Is the CCSD density matrix that of any state? H₂CCHBHNH₂ with B–N at 1.7 Å, (8e, 8o)

The model geometry is planar Cs, with these bond lengths in Å: C1–C2 1.33; B–C2 1.56; B–N 1.38; C1–H1 1.08; C1–H2 1.08; C2–H3 1.09; B–H4 1.17; N–H5 1.01; N–H6 1.01. Angles: B–C2–C1 125°, N–B–C2 119°, H3–C2–C1 117°, H1–C1–C2 123°, H2–C1–C2 121°, H4–B–C2 122°, H5–N–B 123°, H6–N–B 124°. Dihedrals: N–B–C2–C1 180°, B–C2–C1–H1 180°, H5–N–B–C2 0°. From there B–N is set to 1.7 Å, the pieces moving rigidly. H is the Coulomb Hamiltonian of 8 electrons in the 8 natural orbitals of a ¹A′ CASSCF/6-31G solution, with 11 inner orbitals (11 a′) kept full. This finite model is defined by its integrals in double precision, and its lower bounds say nothing about the continuum.

Orbitals (Cs labels; main atomic weights; outer means beyond the valence shells):
1 (a′): σ(N–H6); N 2p 38%, H6 1s 34%
2 (a′): σ(B–N); N 2p 56%, B 2p 24%
3 (a″): π(B–N); N 2p 85%, B 2p 13%
4 (a″): π(C1–C2); C1 2p 48%, C2 2p 48%
5 (a″): π*(C1–C2); C1 2p 52%, C2 2p 41%
6 (a′): σ*(B–N); B 2p 39%, N 2p 22%, B 2s 21%
7 (a″): partly outer N p
8 (a′): σ*(N–H6); H6 1s 57%, N 2p 26%

The determinant Φ with occupations |22220000⟩ lies at −158.2859 hartree. E is H's lowest singlet eigenvalue, in millihartree (mEh) from there, and −E will be called the correlation energy. Which positivity conditions do the CCSD moments break, and does that take the CCSD energy below E?

Energy bounds are rounded outwards (lower ones down, upper ones up), and the Hartree–Fock, MP2, CCSD and CCSD(T) energies towards E. The bounds' gaps, and the percentages that follow, come from the printed numbers.

⟨H⟩ is linear in the one- and two-electron density matrices (the moments), so its minimum under conditions that every state obeys is a lower bound, here certified in interval arithmetic. The minimizing moments are called the optimum. With annihilators a, occupations n = a†a and their total N, ⟨B†B⟩ ≥ 0 for any linear combination B of monomials aa (D), a†a† (Q) or a†a (G). For aaa (T1) or a†aa (T2), the three-electron terms cancel in ⟨B†B + BB†⟩ ≥ 0. The moments are spin-invariant, and obey the sum rules ⟨X(N − 8)⟩ = ⟨XS_z⟩ = 0 for X = 1 or a†a.

Full CI (900 ¹A′ functions) gives a state Ψ with the leading weights |22220000⟩ 0.916, |22202000⟩ 0.044, |21120110⟩ 0.0076, |20220200⟩ 0.0062, |22020020⟩ 0.0052, |02220002⟩ 0.0050. Ψ proves E ≤ −111.947 and is numerically exact, so a lower bound's gap to that is its own slack. MP2, CCSD (iterated from the CISD amplitudes) and CCSD(T) are floating-point values for the same H, on the restricted Hartree–Fock solution that Φ relaxes to. Its HOMO–LUMO gap is 0.56 hartree. In mEh from Φ, it lies at −0.275, MP2 at −87.240, CCSD at −111.348 and CCSD(T) at −111.568.

The CCSD moments are symmetrized matrix elements between its left (Λ) and right states. They obey the sum rules and give its energy, but since the two states differ, squares need not be positive. Like the optima, they are uncertified. In this selection, n with no arrow counts both spins, and S is an orbital's spin.
rounded mean of | Ψ | CCSD | DQG+T1+T2 | DQG
n₁ | 1.979 | 1.979 | 1.979 | 1.977
n₂ | 1.971 | 1.972 | 1.971 | 1.969
n₃ | 1.970 | 1.971 | 1.969 | 1.965
n₄ | 1.907 | 1.907 | 1.906 | 1.905
n₅ | 0.095 | 0.094 | 0.095 | 0.098
n₆ | 0.029 | 0.028 | 0.029 | 0.031
n₇ | 0.028 | 0.027 | 0.028 | 0.031
n₈ | 0.022 | 0.022 | 0.022 | 0.024
a†₅↑a†₅↓a₄↓a₄↑ | −0.208 | −0.207 | −0.208 | −0.208
a†₆↑a†₆↓a₂↓a₂↑ | −0.082 | −0.081 | −0.082 | −0.086
a†₇↑a†₇↓a₃↓a₃↑ | −0.075 | −0.075 | −0.075 | −0.078
S₃·S₇ | −0.008 | −0.008 | −0.007 | −0.007
S₂·S₆ | −0.007 | −0.007 | −0.007 | −0.008

An eigenvalue is the least value of a condition's mean square over B with coefficients of norm 1. For the CCSD moments:
condition | eigenvalue | its operator B
D | −0.00008 | 0.79 a₇↓a₇↑ − 0.37 a₇↓a₅↑ + 0.37 a₇↑a₅↓ + 0.24 a₅↓a₅↑ + 0.21 a₆↓a₆↑ + …
Q | −0.00007 | 0.66 a†₂↑a†₃↓ − 0.66 a†₂↓a†₃↑ − 0.25 a†₁↑a†₃↓ + 0.25 a†₁↓a†₃↑ + …
G | −0.00007 | 0.46 a†₃↑a₇↑ − 0.46 a†₃↓a₇↓ + 0.32 a†₄↑a₇↑ − 0.32 a†₄↓a₇↓ + 0.29 a†₂↑a₆↑ + …
T1 | above −10⁻⁵ | –
T2 | −0.00029 | 0.45 n₅↓a₅↑ − 0.29 n₄↑a₅↑ − 0.29 n₄↓a₅↑ + 0.24 n₇↓a₅↑ + 0.23 a†₅↓a₄↓a₄↑ + …

CCSD violates D, for example on orbitals 1 [σ(N–H6)], 2 [σ(B–N)], 6 [σ*(B–N)] and 8 [σ*(N–H6)]. Take B₁ = a₂↑a₁↑ and B₂ = a₈↑a₆↑.
rounded mean of | Ψ | CCSD
B₁†B₁ = n₁↑n₂↑ | 0.975581 | 0.975824
B₂†B₂ = n₆↑n₈↑ | 0.000539 | 0.000304
B₁†B₂ = a†₁↑a†₂↑a₈↑a₆↑ | 0.018070 | 0.017717
In the last column the cross term's size exceeds the Cauchy–Schwarz limit √(0.975824×0.000304) = 0.017224. For B = B₁ − 49B₂, ⟨B†B⟩ = 0.975824 + 2401×0.000304 − 98×0.017717 = −0.030538, against 0.498860 in Ψ.

CCSD violates Q, for example on orbitals 1 [σ(N–H6)], 2 [σ(B–N)], 6 [σ*(B–N)] and 8 [σ*(N–H6)]. Take B₁ = a†₆↑a†₈↑ and B₂ = a†₁↑a†₂↑.
rounded mean of | Ψ | CCSD
B₁†B₁ = (1−n₆↑)(1−n₈↑) = 1 − n₆↑ − n₈↑ + n₆↑n₈↑ | 0.975276 | 0.975521
B₂†B₂ = (1−n₁↑)(1−n₂↑) = 1 − n₁↑ − n₂↑ + n₁↑n₂↑ | 0.000536 | 0.000304
B₁†B₂ = a₈↑a₆↑a†₁↑a†₂↑ = a†₁↑a†₂↑a₈↑a₆↑ | 0.018070 | 0.017717
In the last column the cross term's size exceeds the Cauchy–Schwarz limit √(0.975521×0.000304) = 0.017221. For B = B₁ − 48B₂, ⟨B†B⟩ = 0.975521 + 2304×0.000304 − 96×0.017717 = −0.024895, against 0.475500 in Ψ.

The lower bounds L are:
conditions | L | gap over −E | seconds
DQ | −883.555 | 689% | 0.2
DQG | −116.845 | 4.4% | 0.3
DQG+T1 | −113.677 | 1.5% | 0.8
DQG+T1+T2 | −112.238 | 0.26% | 5.8
Each comes with an identity ⟨H⟩ − L = a sum of squares, which holds for any moments that obey the sum rules. Split by condition, the certificates found give, in mEh:
certificate | moments | D | Q | G | T1 | T2 | rounding | ⟨H⟩ − L
DQ | Ψ | 402.666 | 368.941 | – | – | – | 0.001 | 771.608
DQ | CCSD | 402.949 | 369.258 | – | – | – | 0.000 | 772.207
DQG | Ψ | 0.441 | 0.372 | 4.084 | – | – | 0.001 | 4.898
DQG | CCSD | 0.438 | 0.356 | 4.703 | – | – | 0.000 | 5.497
DQG+T1 | Ψ | 0.074 | 0.021 | 1.108 | 0.526 | – | 0.001 | 1.730
DQG+T1 | CCSD | −0.014 | 0.006 | 1.796 | 0.541 | – | 0.000 | 2.329
DQG+T1+T2 | Ψ | 0.000 | 0.004 | 0.150 | 0.001 | 0.136 | 0.000 | 0.291
DQG+T1+T2 | CCSD | 0.000 | −0.001 | 0.572 | 0.005 | 0.314 | 0.000 | 0.890

CCSD is at least 0.599 mEh above E (about 0.54% of −E), although no state has its moments. CCSD(T) is at least 0.379 mEh above E (about 0.34% of −E). MP2 is at least 24.707 mEh above E (about 22% of −E).